Free energy of the spin-½ Heisenberg antiferromagnet on the trellis lattice with two types of bond at T = 6

The infinite trellis lattice has sites A and B in each cell (x,y). With a bare letter meaning cell 0, the bonds of type 1 are the translates of A–A(1,0), A–B(0,−1) and B–B(1,0); those of type 2 are the translates of A–B and A–B(−1,0). Each site has Pauli matrices σ = (X, Y, Z), and H is the sum of σᵢ·σⱼ over bonds of type 1 and 2 σᵢ·σⱼ over bonds of type 2. Bound f = −T ln tr e^(−H/T) per site.

Bounds are rounded outwards (lower ones down, upper ones up). Gaps and their scale Δ come from the printed numbers, and Δ is rounded up.

Cover the lattice with copies of a tile of N sites. The product of their Gibbs states gives Nf ≤ −T ln tr e^(−H_tile/T) + ⟨cut bonds⟩ (Gibbs–Bogoliubov).

The tile 1 = A, 2 = B has these levels.
total spin 0: −6
total spin 1: 2
The trace is e^(1) + 3e^(−1/3) ≈ 4.8679, and the cut bonds average zero, so f ≤ −4.7479.

The tile 1 = A(−1,0), 2 = B(−1,0), 3 = A, 4 = B, repeated by (2,0) and (0,1), has these levels.
total spin 0: −12, −4
total spin 1: −2 − 2√5, −4, −2 + 2√5
total spin 2: 8
The trace is e^(2) + 3e^(1.07869) + 4e^(2/3) + 3e^(−0.4120) + 5e^(−4/3) ≈ 27.307, so f ≤ −4.9607.

The tile 1 = A(−1,0), 2 = B(−1,0), 3 = A, 4 = B, 5 = A(1,0), 6 = B(1,0), repeated by (3,0) and (0,1), has these levels.
total spin 0: −18, −4 − 2√17, −10, −6, −4 + 2√17
total spin 1: −13.767, −11.529, −10, −8.662, −4.980, −2.551, −0.786, 2.508, 7.766
total spin 2: the characteristic polynomial has the factor E³ − 10E² − 16E + 48, and the levels are −2.677, 2 − 2√3, 1.622, 2 + 2√3, 11.055
total spin 3: 14
With them unrounded, the trace is e^(3) + 3e^(2.29) + e^(2.04) + 3e^(1.92) + 4e^(5/3) + … ≈ 154.31, so f ≤ −5.0389.

These are the bounds from the tiles found to keep the most squared coupling, with times that leave out that search.
N | bonds kept | f ≤ | time
2 | 1 of 5 | −4.7479 | <0.01 s
4 | 5 of 10 | −4.9607 | <0.01 s
6 | 9 of 15 | −5.0389 | 0.01 s
8 | 13 of 20 | −5.0783 | 0.03 s
10 | 17 of 25 | −5.1019 | 0.09 s
12 | 21 of 30 | −5.1177 | 2 s

Now order the sites by y, then x, then letter. Give each a shield, a few earlier sites, and let h be its bonds to earlier sites. By strong subadditivity, f is at least the mean over sites of ⟨h⟩ − T[S(site and shield) − S(shield)]. Each term alone is at least −T ln λmax(R), where R is e^(−h/T) traced over the site.
A has the earlier neighbours B(−1,0), A(−1,0), B(0,−1), and R has eigenvalues 2.145 (×2), 2.434 (×2), 2.999 (×4). Its shield then grows by B(1,−1), B(2,−1), B(3,−1).
B has the earlier neighbours A, B(−1,0), and R has eigenvalues 2.121, 2.677 (×3). Its shield then grows by B(1,−1), B(2,−1), B(3,−1), B(−2,0).
So −3 ln(2.999 × 2.677) gives f ≥ −6.25. The Markov entropy decomposition instead minimizes that mean over density matrices that agree wherever their images under H's symmetries overlap, with shields grown to k sites. Its gap to the best tiling's f ≤ −5.1177 is given relative to Δ = 1.20, the most that the best lower bound lets f lie below −T ln 2.
k | unknown averages | f ≥ | gap/Δ | time
2 | 9 | −5.4565 | 28% | 0.1 s
3 | 14 | −5.3672 | 21% | 0.1 s
4 | 44 | −5.3507 | 19% | 0.2 s
5 | 169 | −5.3503 | 19% | 0.7 s
6 | 685 | −5.3497 | 19% | 8 s

These are some uncertified averages in the density matrices that attain those bounds, with a dash where none of them holds the sites.
average | k = 2 | k = 3 | k = 6
⟨XX⟩ on A, A(1,0) | −0.097 | −0.099 | −0.088
⟨XX⟩ on A, B(0,−1) | −0.270 | −0.198 | −0.180
⟨XX⟩ on A, B | −0.267 | −0.263 | −0.268
⟨ZZ⟩ on B(−1,0), B(0,−1) | 0.246 | 0.039 | 0.035
⟨ZZ⟩ on A(−1,0), B(0,−1) | 0.098 | 0.129 | 0.024
⟨ZZ⟩ on B(−1,0), B(1,−1) | – | −0.329 | −0.011

For comparison, the high-temperature series −T ln 2 − (33/4)T⁻¹ + (5/2)T⁻² + (431/8)T⁻³ is no bound. It is set beside the bounds on f here.
T | k = 5 ≥ | tiles ≤ | series
24 | −16.973 | −16.911 | −16.971
12 | −8.970 | −8.848 | −8.957
6 | −5.351 | −5.117 | −5.215
3 | −4.018 | −3.600 | −2.556
3/2 | −3.744 | −3.107 | 10.534